Testing six moments of two qubits

X, Y, Z are Pauli matrices. Does any state have these means?
  (a) ⟨X₁⟩ = 0, ⟨Z₁⟩ = 0, ⟨Z₂⟩ = 0.2, ⟨X₁Z₂⟩ = 0.6, ⟨Y₁Y₂⟩ = −1, ⟨Z₁Z₂⟩ = 0.6
  (b) ⟨X₁⟩ = −0.6, ⟨Z₁⟩ = 0, ⟨Z₂⟩ = 0.6, ⟨X₁Z₂⟩ = −1, ⟨Y₁Y₂⟩ = 0.8, ⟨Z₁Z₂⟩ = 0
  (c) ⟨X₁⟩ = −1, ⟨Z₁⟩ = −0.1, ⟨Z₂⟩ = −0.6, ⟨X₁Z₂⟩ = 0.8, ⟨Y₁Y₂⟩ = 0, ⟨Z₁Z₂⟩ = 0.4
  (d) ⟨X₁⟩ = 0.7, ⟨Z₁⟩ = 0.7, ⟨Z₂⟩ = −0.6, ⟨X₁Z₂⟩ = −0.7, ⟨Y₁Y₂⟩ = 0, ⟨Z₁Z₂⟩ = 0.2

(a) For A = x₁·Z₁ + x₂·X₁X₂ + x₃·Z₂ + x₄·Z₁Z₂ + x₅·iY₁Z₂ with real x, every state has ⟨A†A⟩ = xᵀMx ≥ 0. Here Mᵢⱼ is the real part of ⟨Oᵢ†Oⱼ⟩, for the operators O in A:
  M₁₁ = 1; M₁₂ = 0; M₁₃ = ⟨Z₁Z₂⟩; M₁₄ = ⟨Z₂⟩; M₁₅ = ⟨X₁Z₂⟩
  M₂₂ = 1; M₂₃ = 0; M₂₄ = −⟨Y₁Y₂⟩; M₂₅ = 0
  M₃₃ = 1; M₃₄ = ⟨Z₁⟩; M₃₅ = 0
  M₄₄ = 1; M₄₅ = ⟨X₁⟩
  M₅₅ = 1
With the given numbers, M = [[1, 0, 0.6, 0.2, 0.6], [0, 1, 0, 1, 0], [0.6, 0, 1, 0, 0], [0.2, 1, 0, 1, 0], [0.6, 0, 0, 0, 1]]. No principal 2 × 2 minor is negative. Completing squares,
  5xᵀMx = 5(x₂ + x₄)² + (1/5)(3x₁ + 5x₃)² + (1/5)(3x₁ + 5x₅)² + (1/35)(7x₁ + 5x₄)² − (5/7)x₄².

The squared forms are independent, so a negative coefficient makes xᵀMx negative for some x, and no state has these means. For example, A = Z₁ + 2X₁X₂ − Z₂ − 2Z₁Z₂ − iY₁Z₂ demands 11 − 2⟨Z₁Z₂⟩ − 4⟨Z₂⟩ − 2⟨X₁Z₂⟩ + 8⟨Y₁Y₂⟩ + 4⟨Z₁⟩ + 4⟨X₁⟩ ≥ 0, but 11 − 2·0.6 − 4·0.2 − 2·0.6 + 8·(−1) = −0.2.

(b) With the given numbers, M = [[1, 0, 0, 0.6, −1], [0, 1, 0, −0.8, 0], [0, 0, 1, 0, 0], [0.6, −0.8, 0, 1, −0.6], [−1, 0, 0, −0.6, 1]]. Completing squares,
  5xᵀMx = 5x₃² + (1/5)(5x₂ − 4x₄)² + (1/5)(5x₁ + 3x₄ − 5x₅)².

No square has a negative coefficient, which proves nothing by itself. But the means are those of 2|↑↑⟩ − |↑↓⟩ − 2|↓↑⟩ − |↓↓⟩ (with Z = 1 on ↑), of squared norm 10.

(c) With the given numbers, M = [[1, 0, 0.4, −0.6, 0.8], [0, 1, 0, 0, 0], [0.4, 0, 1, −0.1, 0], [−0.6, 0, −0.1, 1, −1], [0.8, 0, 0, −1, 1]]. Completing squares,
  10xᵀMx = 10x₂² + (2/5)(4x₁ − 5x₄ + 5x₅)² + (2/45)(9x₁ + 10x₃ + 5x₄)² + (1/450)(50x₃ − 29x₄)² − (149/50)x₄².

No state has these means: A = Z₁ − Z₂ − 2Z₁Z₂ − 3iY₁Z₂ demands 15 − 2⟨Z₁Z₂⟩ − 4⟨Z₂⟩ − 6⟨X₁Z₂⟩ + 4⟨Z₁⟩ + 12⟨X₁⟩ ≥ 0, but 15 − 2·0.4 − 4·(−0.6) − 6·0.8 + 4·(−0.1) + 12·(−1) = −0.6.

(d) With the given numbers, M = [[1, 0, 0.2, −0.6, −0.7], [0, 1, 0, 0, 0], [0.2, 0, 1, 0.7, 0], [−0.6, 0, 0.7, 1, 0.7], [−0.7, 0, 0, 0.7, 1]]. Completing squares,
  10xᵀMx = 10x₂² + (1/10)(2x₁ + 10x₃ + 7x₄)² + (1/10)(−7x₁ + 7x₄ + 10x₅)² + (1/20)(−25x₁ + 2x₄)² − (531/20)x₁².

No state has these means: A = Z₁ − 2Z₂ + 2Z₁Z₂ − iY₁Z₂ demands 10 − 4⟨Z₁Z₂⟩ + 4⟨Z₂⟩ − 2⟨X₁Z₂⟩ − 8⟨Z₁⟩ − 4⟨X₁⟩ ≥ 0, but 10 − 4·0.2 + 4·(−0.6) − 2·(−0.7) − 8·0.7 − 4·0.7 = −0.2.